The saturation field of the ionic Hubbard model on a chain with triangles and five sites per cell

Spin-½ electrons move on an infinite one-dimensional lattice with sites A, B, C, D and E in each cell. Each cell's bonds, with the far end's cell offset in brackets, are of four types:
  α: A–B, A–C
  β: B–C
  γ: B–D, B–E, C–D, C–E
  δ: E–D(1)
Coordination numbers are 2 for A, 4 for B and C, and 3 for D and E.

  H = −Σ_bonds t T_ij + Σ_sites [U d_i + ε n_i],

with T_ij = Σ_σ (c†_iσ c_jσ + h.c.), n_i = n_i↑ + n_i↓ and d_i = n_i↑ n_i↓. Here t = 1 and U = 3; ε = 2 on A; ε = −2 on B, C, D and E. There is n = 1 electron per site. A field adds −ω times the total Sᶻ. What is the least ω = ω_c at which the state with all spins up is a ground state?

Bounds are rounded outwards (lower ones down, upper ones up), and Lanczos's values of Δ up. Percentages come from the printed bounds.

A lower bound on ω_c. The polarized state cannot hop, and is an eigenstate of H with energy −1.2 per site. If one flipped spin changes H by Δ, a dilute gas of them wins for ω < −Δ. Apply 2 S⁻_A − 2 S⁻_B − 2 S⁻_C + S⁻_D + S⁻_E, summed over the cells R with phase exp(ikR) at k = π. Lanczos's recursion from this state has the diagonal elements 0, 3, 2457/838, ≈3.3477, ≈2.5483 and squared couplings 72/7, 1676/63, ≈12.633, ≈18.037. Numbers marked ≈ are rounded from exact fractions, which the later steps use. Two vectors give Δ = 1.5 − √(2.25 + 72/7) ≤ −2.0405, and further ones −3.7389, −4.2462 and −4.5190.
A larger basis has every configuration, up to translation, that H reaches in a few steps from a flip within one site. With 151 of them, the lowest Δ is about −4.661 at k = 0, −4.664 at π/6, −4.672 at π/3, −4.682 at π/2, −4.693 at 2π/3, −4.700 at 5π/6 and −4.702 at π. At k = π the proved bounds are:
steps | configurations | ω_c is at least
1 | 21 | 3.4447
2 | 35 | 4.4892
3 | 51 | 4.5856
4 | 69 | 4.6311
6 | 101 | 4.6910
9 | 151 | 4.7023
12 | 201 | 4.7041
The flip can also fall apart. A hole at k = π changes H by at most −2.4641, and a distant down electron at k = 0 by at most −2.1448, so ω_c ≥ 4.6089, which is no better.

An upper bound. Spread the terms of one cell of H − ωSᶻ − μ Σ n_i over equivalent places in a cluster operator h, or in several (I, II, …). The whole is then a positive sum of symmetric copies of these, so if all spins up is lowest in each, it is an exact ground state. The table has the least ω for which this was proved, with each type of term's total shared equally and with the shares optimized. In equal sharing, each of several clusters counts once for every symmetric copy that it has per cell. The equivalent sites are B ~ C and D ~ E. Sites are named by position, so B1 is site B of cell 1.
row | sites | bonds | equal weights | optimized | excess over 4.7041 | seconds
(a) | B0 C0; A0 B0; B0 D0; E0 D1 | 1β; 1α; 1γ; 1δ | 6.640 | 5.650 | 20% | 0.2
(b) | A0 B0 C0; B0 E0 D1 | 2α 1β; 1γ 1δ | 5.860 | 4.948 | 5.2% | 0.2
(c) | A0 B0 C0 D0; B0 C0 E0 D1 | 2α 1β 2γ; 1β 2γ 1δ | 5.595 | 4.875 | 3.6% | 0.3
(d) | A0 B0 C0 E0 D1 | 2α 1β 2γ 1δ | 5.552 | 4.866 | 3.4% | 0.2
(e) | A0 B0 C0 D0 E0 D1 | 2α 1β 4γ 1δ | 5.048 | 4.821 | 2.5% | 0.6
(f) | E0 A1 B1 C1 D1 E1 D2 | 2α 1β 4γ 2δ | 5.439 | 4.795 | 1.9% | 2

Row (a), with sites numbered from 1 as listed, has bonds β 12 in I, α 12 in II, γ 12 in III and δ 12 in IV. At ω = 5.66 and μ = 0.393, take
  h on I = −T_12 + 2.08(d_1 + d_2)/2 − 1.626(n_1 + n_2)/2 − 3.098(Sᶻ_1 + Sᶻ_2)/2.
  h on II = −2 T_12 + 3 d_1 + 2.208 d_2 + 1.607 n_1 − 1.959 n_2 − 5.66 Sᶻ_1 − 2.658 Sᶻ_2.
  h on III = −4 T_12 + 1.712 d_1 + 4.858 d_2 − 1.201 n_1 − 3.909 n_2 − 5.564 Sᶻ_1 − 7.844 Sᶻ_2.
  h on IV = −T_12 + 1.142(d_1 + d_2)/2 − 0.877(n_1 + n_2)/2 − 3.476(Sᶻ_1 + Sᶻ_2)/2.
All spins up has −3.175, −4.511, −11.814 and −2.615. With Sᶻ lower by ½, 1, 3/2, … the lowest levels exceed that by about 0.002, 0.003, 1.55, 3.10 on I; 0.005, 0.007, 3.19, 8.32 on II; 0.005, 0.01, 6.77, 13.41 on III; 0.002, 0.003, 1.74, 3.48 on IV. So ω_c ≤ 5.66. The table's 5.650 has a separate certificate, not shown, with less rounded coefficients.

Row (b) has bonds α 12 13, β 23 in I and γ 12, δ 23 in II. At ω = 4.95 and μ = 0.115, take
  h on I = −2(T_12 + T_13)/2 − T_23 + 3 d_1 + 3.832(d_2 + d_3)/2 + 1.885 n_1 − 2.654(n_2 + n_3)/2 − 4.95 Sᶻ_1 − 4.281(Sᶻ_2 + Sᶻ_3)/2.
  h on II = −4 T_12 − T_23 + 2.168 d_1 + 4.83 d_2 + 1.17 d_3 − 1.576 n_1 − 3.375 n_2 − 0.855 n_3 − 5.619 Sᶻ_1 − 8.715 Sᶻ_2 − 1.185 Sᶻ_3.
All spins up has −5.3845 and −13.5655. The levels exceed that by about 0.001, 0.001, 0.44, 2.01, 4.54, 9.23 on I; 0.002, 0.003, 0.81, 1.53, 8.86, 15.52 on II. So ω_c ≤ 4.95. The table's 4.948 has a separate certificate.

Row (c) has bonds α 12 13, β 23, γ 24 34 in I and β 12, γ 13 23, δ 34 in II. At ω = 4.88 and μ = 0.087, take
  h on I = −2(T_12 + T_13)/2 − 1.286 T_23 − 1.633(T_24 + T_34)/2 + 3 d_1 + 4.324(d_2 + d_3)/2 + 1.599 d_4 + 1.913 n_1 − 2.603(n_2 + n_3)/2 − 1.082 n_4 − 4.88 Sᶻ_1 − 7.038(Sᶻ_2 + Sᶻ_3)/2 − 2.861 Sᶻ_4.
  h on II = 0.286 T_12 − 2.367(T_13 + T_23)/2 − T_34 + 1.676(d_1 + d_2)/2 + 3.548 d_3 + 0.853 d_4 − 1.571(n_1 + n_2)/2 − 2.518 n_3 − 0.574 n_4 − 2.722(Sᶻ_1 + Sᶻ_2)/2 − 5.533 Sᶻ_3 − 1.366 Sᶻ_4.
All spins up has −9.1615 and −9.4735. The levels exceed that by about 0.003, 0.004, 0.89, 2.68, 3.91, 6.59, 10.05, 14.78 on I; 0.002, 0.003, 0.19, 1.02, 1.47, 2.45, 6.51, 9.62 on II. So ω_c ≤ 4.88. The table's 4.875 has a separate certificate.

Row (e) has bonds α 12 13, β 23, γ 24 25 34 35, δ 56. At ω = 4.83 and μ = 0.26, take
  h = −2(T_12 + T_13)/2 − T_23 − 1.423(T_24 + T_34)/2 − 2.577(T_25 + T_35)/2 − T_56 + 3 d_1 + 6(d_2 + d_3)/2 + 1.562 d_4 + 3.802 d_5 + 0.636 d_6 + 1.74 n_1 − 4.52(n_2 + n_3)/2 − 1.254 n_4 − 2.789 n_5 − 0.477 n_6 − 4.83 Sᶻ_1 − 9.66(Sᶻ_2 + Sᶻ_3)/2 − 2.435 Sᶻ_4 − 5.836 Sᶻ_5 − 1.389 Sᶻ_6.
All spins up has −19.375. The levels exceed that by about 0.003, 0.008, 0.71, 1.09, 2.59, 3.80, 6.14, 8.66, 11.54, 14.65, 19.55, 24.15. So ω_c ≤ 4.83. The table's 4.821 has a separate certificate.

Row (f) is best, and equal weights reach only 5.048. Result: 4.7041 ≤ ω_c ≤ 4.795. So no larger complex can lie more than 0.0909 per flip below the best of the trial states. The upper bound comes from row (f), by a separate certificate that is not shown.